Two-electron density-matrix bounds for InH₃ with In–H1 at 2.5 Å, (6e, 7o)

The model geometry is planar D3h, with these bond lengths in Å: each In–H 1.73. From there In–H1 is set to 2.5 Å, the pieces moving rigidly. H is the Coulomb Hamiltonian of 6 electrons in the 7 natural orbitals of a ¹A₁ CASSCF/def2-SVP (core potential on In) solution, with 9 inner orbitals (4 a₁, 1 a₂, 2 b₁, 2 b₂) kept full. This finite model is defined by its integrals in double precision, and its lower bounds say nothing about the continuum.

Orbitals (C2v labels; main atomic weights):
1 (a₁): σ(In–H2, In–H3); In 5s 50%, H2/H3 1s 45%
2 (b₂): σ(In–H2, In–H3); H2/H3 1s 61%, In 5p 37%
3 (a₁): σ(In–H1); H1 1s 55%, In 5p 33%
4 (a₁): σ*(In–H1); H1 1s 41%, In 5s 25%, In 5p 21%
5 (a₁): σ*(In–H2, In–H3); H2/H3 1s 39%, In 5p 37%
6 (b₂): σ*(In–H2, In–H3); In 5p 56%, H2/H3 1s 37%
7 (b₁): In 5pπ

The determinant Φ with occupations |2220000⟩ lies at −190.8434 hartree. E is H's lowest singlet eigenvalue, in millihartree (mEh) from there, and −E will be called the correlation energy. How closely does each positivity condition bound E, and what does it forbid?

Energy bounds are rounded outwards (lower ones down, upper ones up). The gaps and percentages that follow come from the printed numbers, and are rounded down where marked ≥.

⟨H⟩ is linear in the one- and two-electron density matrices (the moments), so its minimum under conditions that every state obeys is a lower bound, here certified in interval arithmetic. The minimizing moments are called the optimum. With annihilators a, occupations n = a†a and their total N, ⟨B†B⟩ ≥ 0 for any linear combination B of monomials aa (D), a†a† (Q) or a†a (G). For aaa (T1) or a†aa (T2), the three-electron terms cancel in ⟨B†B + BB†⟩ ≥ 0. The moments are spin-invariant, and obey the sum rules ⟨X(N − 6)⟩ = ⟨XS_z⟩ = 0 for X = 1 or a†a. So the 6 electrons form 6 singlet and 9 triplet pairs, and the 8 holes 10 and 18. The 245 distinct moments fill blocks of these sizes.
operators | A₁ | A₂ | B₁ | B₂
D, Q, spin 0 | 14 | 2 | 4 | 8
D, Q, spin 1 | 7 | 2 | 4 | 8
G, spin 0 | 21 | 4 | 8 | 16
G, spin 1 | 21 | 4 | 8 | 16
T1, spin 1/2 | 40 | 16 | 20 | 36
T1, spin 3/2 | 8 | 8 | 7 | 12
T2, spin 1/2 | 124 | 48 | 61 | 110
T2, spin 3/2 | 48 | 24 | 27 | 48

H couples Φ by V = 121 mEh to a function with occupations |2202000⟩ that lies Δ = 476 above it, so those two alone reach about Δ/2 − √(V² + Δ²/4) = −29. Full CI (152 ¹A₁ functions) gives a state Ψ with the leading weights |2220000⟩ 0.911, |2202000⟩ 0.053, |1120110⟩ 0.0061, |2021100⟩ 0.0043, |2020200⟩ 0.0040, |1121010⟩ 0.0039 and occupations 1.974, 1.962, 1.882, 0.126, 0.030, 0.020, 0.006. Ψ proves E ≤ −67.0014 and is numerically exact, so a lower bound's gap to that is its own slack. Among cheaper upper bounds, CISD (35 functions) gives −63.6, CISDT (80 functions) gives −64.3 and CISDTQ (130 functions) gives −66.961.

In the ladder, Pauli caps each spin orbital at one electron. An eigenvalue is the least value of a condition's mean square over B with coefficients of norm 1, and the last column has those below −10⁻⁵ of the next two conditions, at each optimum.
conditions | E ≥ | gap | gap over −E | seconds | eigenvalues
D | −1341 | 1273.9986 | 1901% | 0.06 | Q −2.0, G −6.0
D+Pauli | −1095 | 1027.9986 | 1534% | 0.06 | Q −1.0, G −1.6
DQ | −107.2 | 40.1986 | 60% | 0.09 | G −0.14, T1 −0.083
DG | −74.39 | 7.3886 | 11% | 0.2 | Q −0.029, T1 −0.030
DQG | −72.31 | 5.3086 | 7.9% | 0.2 | T1 −0.0089, T2 −0.014
DQG+T1 | −68.528 | 1.5266 | 2.3% | 0.3 | T2 −0.0020
DQG+T2 | −67.0813 | 0.0799 | 0.12% | 1.3 | T1 −0.00007
DQG+T1+T2 | −67.0718 | 0.0704 | 0.11% | 1.5 | –

D alone lets orbital 2 [σ(In–H2, In–H3)] hold 2.94 electrons, and Pauli closes 19% of the D gap.

The D+Pauli optimum violates Q, for example on orbitals 1, 2 [σ(In–H2, In–H3)]. Take B₁ = a†₂↑a†₂↓ and B₂ = a†₁↑a†₁↓.
rounded mean of | Ψ | D+Pauli
B₁†B₁ = (1−n₂↑)(1−n₂↓) = 1 − n₂↑ − n₂↓ + n₂↑n₂↓ | 0.013 | 0.066
B₂†B₂ = (1−n₁↑)(1−n₁↓) = 1 − n₁↑ − n₁↓ + n₁↑n₁↓ | 0.007 | −0.011
B₁†B₂ = a₂↓a₂↑a†₁↑a†₁↓ = a†₁↑a†₁↓a₂↓a₂↑ | 0.007 | −0.907
The last column's −0.011 for B₂ is already impossible, and the cross term makes it worse. For B = B₁ + B₂, ⟨B†B⟩ = 0.066 − 0.011 − 2×0.907 = −1.759, against 0.034 in Ψ. In all, Q closes 96% of the D+Pauli gap. Imposing this 2×2 block alone gives E ≥ −945, or 15% of the gain from Q. All of Q on these 2 orbitals gives E ≥ −740, or 36% of that gain.

The DQ optimum violates G, for example on orbital 7 [In 5pπ]. For B = a†₇↑a₇↓, B†B = (1−n₇↑)n₇↓ = n₇↓ − n₇↑n₇↓ has the rounded mean 0.000 in Ψ, but −0.018 in that optimum. In all, G closes 87% of the DQ gap. Imposing this inequality alone gives E ≥ −106.5, or 2.0% of the gain from G.

The DG optimum violates Q, for example on orbitals 2 [σ(In–H2, In–H3)], 3 [σ(In–H1)] and 4 [σ*(In–H1)]. Take B₁ = a†₄↑a†₄↓, B₂ = a†₃↑a†₃↓ and B₃ = a†₂↑a†₂↓.
rounded mean of | Ψ | DG
B₁†B₁ = (1−n₄↑)(1−n₄↓) = 1 − n₄↑ − n₄↓ + n₄↑n₄↓ | 0.931 | 0.928
B₂†B₂ = (1−n₃↑)(1−n₃↓) = 1 − n₃↑ − n₃↓ + n₃↑n₃↓ | 0.057 | 0.058
B₃†B₃ = (1−n₂↑)(1−n₂↓) = 1 − n₂↑ − n₂↓ + n₂↑n₂↓ | 0.013 | 0.011
B₁†B₂ = a₄↓a₄↑a†₃↑a†₃↓ = a†₃↑a†₃↓a₄↓a₄↑ | −0.225 | −0.230
B₁†B₃ = a₄↓a₄↑a†₂↑a†₂↓ = a†₂↑a†₂↓a₄↓a₄↑ | −0.031 | −0.037
B₂†B₃ = a₃↓a₃↑a†₂↑a†₂↓ = a†₂↑a†₂↓a₃↓a₃↑ | 0.005 | −0.011
For B = B₁ + 3B₂ + 2B₃, the last column gives ⟨B†B⟩ = 0.928 + 9×0.058 + 4×0.011 − 6×0.230 − 4×0.037 − 12×0.011 = −0.166, against 0.082 in Ψ. In all, Q closes 28% of the DG gap. Imposing this 3×3 block alone gives E ≥ −74.32, or 3.4% of the gain from Q. All of Q on these 3 orbitals gives E ≥ −74.25, or 6.7% of that gain.

The DQG optimum violates T1, for example on orbitals 2 [σ(In–H2, In–H3)], 3 [σ(In–H1)] and 4 [σ*(In–H1)]. For B = a₄↓a₃↑a₂↑ (braces are anticommutators), {B†, B} = n₂↑n₃↑n₄↓ + (1−n₂↑)(1−n₃↑)(1−n₄↓) = 1 − n₂↑ − n₃↑ − n₄↓ + n₂↑n₃↑ + n₂↑n₄↓ + n₃↑n₄↓ has the mean 0.002 in Ψ, but −0.002 in that optimum. In all, T1 closes 71% of the DQG gap. Imposing this inequality alone gives E ≥ −72.28, or 0.8% of the gain from T1. All of T1 on these 3 orbitals gives E ≥ −72.24, or 1.9% of that gain.

The DQG optimum violates T2, for example on orbitals 1, 2 [σ(In–H2, In–H3)], 3 [σ(In–H1)], 4 [σ*(In–H1)] and 6 [σ*(In–H2, In–H3)]. Take B₁ = a†₆↓a₄↓a₃↑ and B₂ = a†₁↑a₃↑a₂↑.
rounded mean of | Ψ | DQG
{B₁†, B₁} = n₃↑n₄↓(1−n₆↓) + (1−n₃↑)(1−n₄↓)n₆↓ = n₆↓ + n₃↑n₄↓ − n₃↑n₆↓ − n₄↓n₆↓ | 0.0066 | 0.0047
{B₂†, B₂} = (1−n₁↑)n₂↑n₃↑ + n₁↑(1−n₂↑)(1−n₃↑) | 0.0128 | 0.0022
{B₁†, B₂} = −[n₃↑ + (1−n₃↑)]a†₁↑a†₄↓a₆↓a₂↑ = −a†₁↑a†₄↓a₆↓a₂↑ | 0.0040 | 0.0060
In the last column the cross term's size exceeds the Cauchy–Schwarz limit √(0.0047×0.0022) = 0.0032. For B = B₁ − B₂, ⟨B†B + BB†⟩ = 0.0047 + 0.0022 − 2×0.0060 = −0.0051, against 0.0114 in Ψ. In all, T2 closes 98% of the DQG gap. Imposing this 2×2 block alone gives E ≥ −72.27, or 0.8% of the gain from T2. All of T2 on these 5 orbitals gives E ≥ −71.15, or 22% of that gain.

The DQG+T1 optimum violates T2, for example on orbitals 4 [σ*(In–H1)] and 5, 6 [σ*(In–H2, In–H3)]. Take B₁ = a†₅↓a₆↑a₄↑ and B₂ = a†₆↓a₅↑a₄↑.
rounded mean of | Ψ | DQG+T1
{B₁†, B₁} = n₄↑(1−n₅↓)n₆↑ + (1−n₄↑)n₅↓(1−n₆↑) = n₅↓ − n₄↑n₅↓ + n₄↑n₆↑ − n₅↓n₆↑ | 0.0066 | 0.0060
{B₂†, B₂} = n₄↑n₅↑(1−n₆↓) + (1−n₄↑)(1−n₅↑)n₆↓ | 0.0041 | 0.0031
{B₁†, B₂} = −[n₄↑ + (1−n₄↑)]a†₆↑a†₆↓a₅↓a₅↑ = −a†₆↑a†₆↓a₅↓a₅↑ | −0.0048 | −0.0048
In the last column the cross term's size exceeds the Cauchy–Schwarz limit √(0.0060×0.0031) = 0.0043. For B = 2B₁ + 3B₂, ⟨B†B + BB†⟩ = 4×0.0060 + 9×0.0031 − 12×0.0048 = −0.0057, against 0.0057 in Ψ. In all, T2 closes 95% of the DQG+T1 gap. Imposing this 2×2 block alone gives E ≥ −68.512, or 1.1% of the gain from T2. All of T2 on these 3 orbitals gives E ≥ −68.509, or 1.3% of that gain.

The optima's moments, here and above, are uncertified. In this selection, n with no arrow counts both spins, and S is an orbital's spin.
rounded mean of | Ψ | DQG+T1+T2 | DQG+T1 | DQG | DQ
n₁ | 1.974 | 1.974 | 1.973 | 1.970 | 1.926
n₂ | 1.962 | 1.962 | 1.959 | 1.959 | 1.916
n₃ | 1.882 | 1.881 | 1.878 | 1.872 | 1.847
n₄ | 0.126 | 0.126 | 0.129 | 0.129 | 0.154
n₅ | 0.030 | 0.030 | 0.031 | 0.033 | 0.052
n₆ | 0.020 | 0.020 | 0.021 | 0.023 | 0.035
n₇ | 0.006 | 0.006 | 0.009 | 0.015 | 0.071
a†₄↑a†₄↓a₃↓a₃↑ | −0.225 | −0.225 | −0.227 | −0.231 | −0.269
a†₅↑a†₅↓a₂↓a₂↑ | −0.065 | −0.065 | −0.063 | −0.063 | −0.111
a†₇↑a†₇↓a₁↓a₁↑ | −0.052 | −0.052 | −0.060 | −0.080 | −0.193
S₁·S₂ | −0.008 | −0.008 | −0.007 | −0.003 | 0.013
S₄·S₅ | −0.006 | −0.006 | −0.006 | −0.005 | −0.004

So −67.0718 ≤ E ≤ −67.0014. CISD provably holds at least 63.6/72.31 ≥ 87.9% of the correlation energy by DQG, and 63.6/67.0718 ≥ 94.8% by DQG+T1+T2.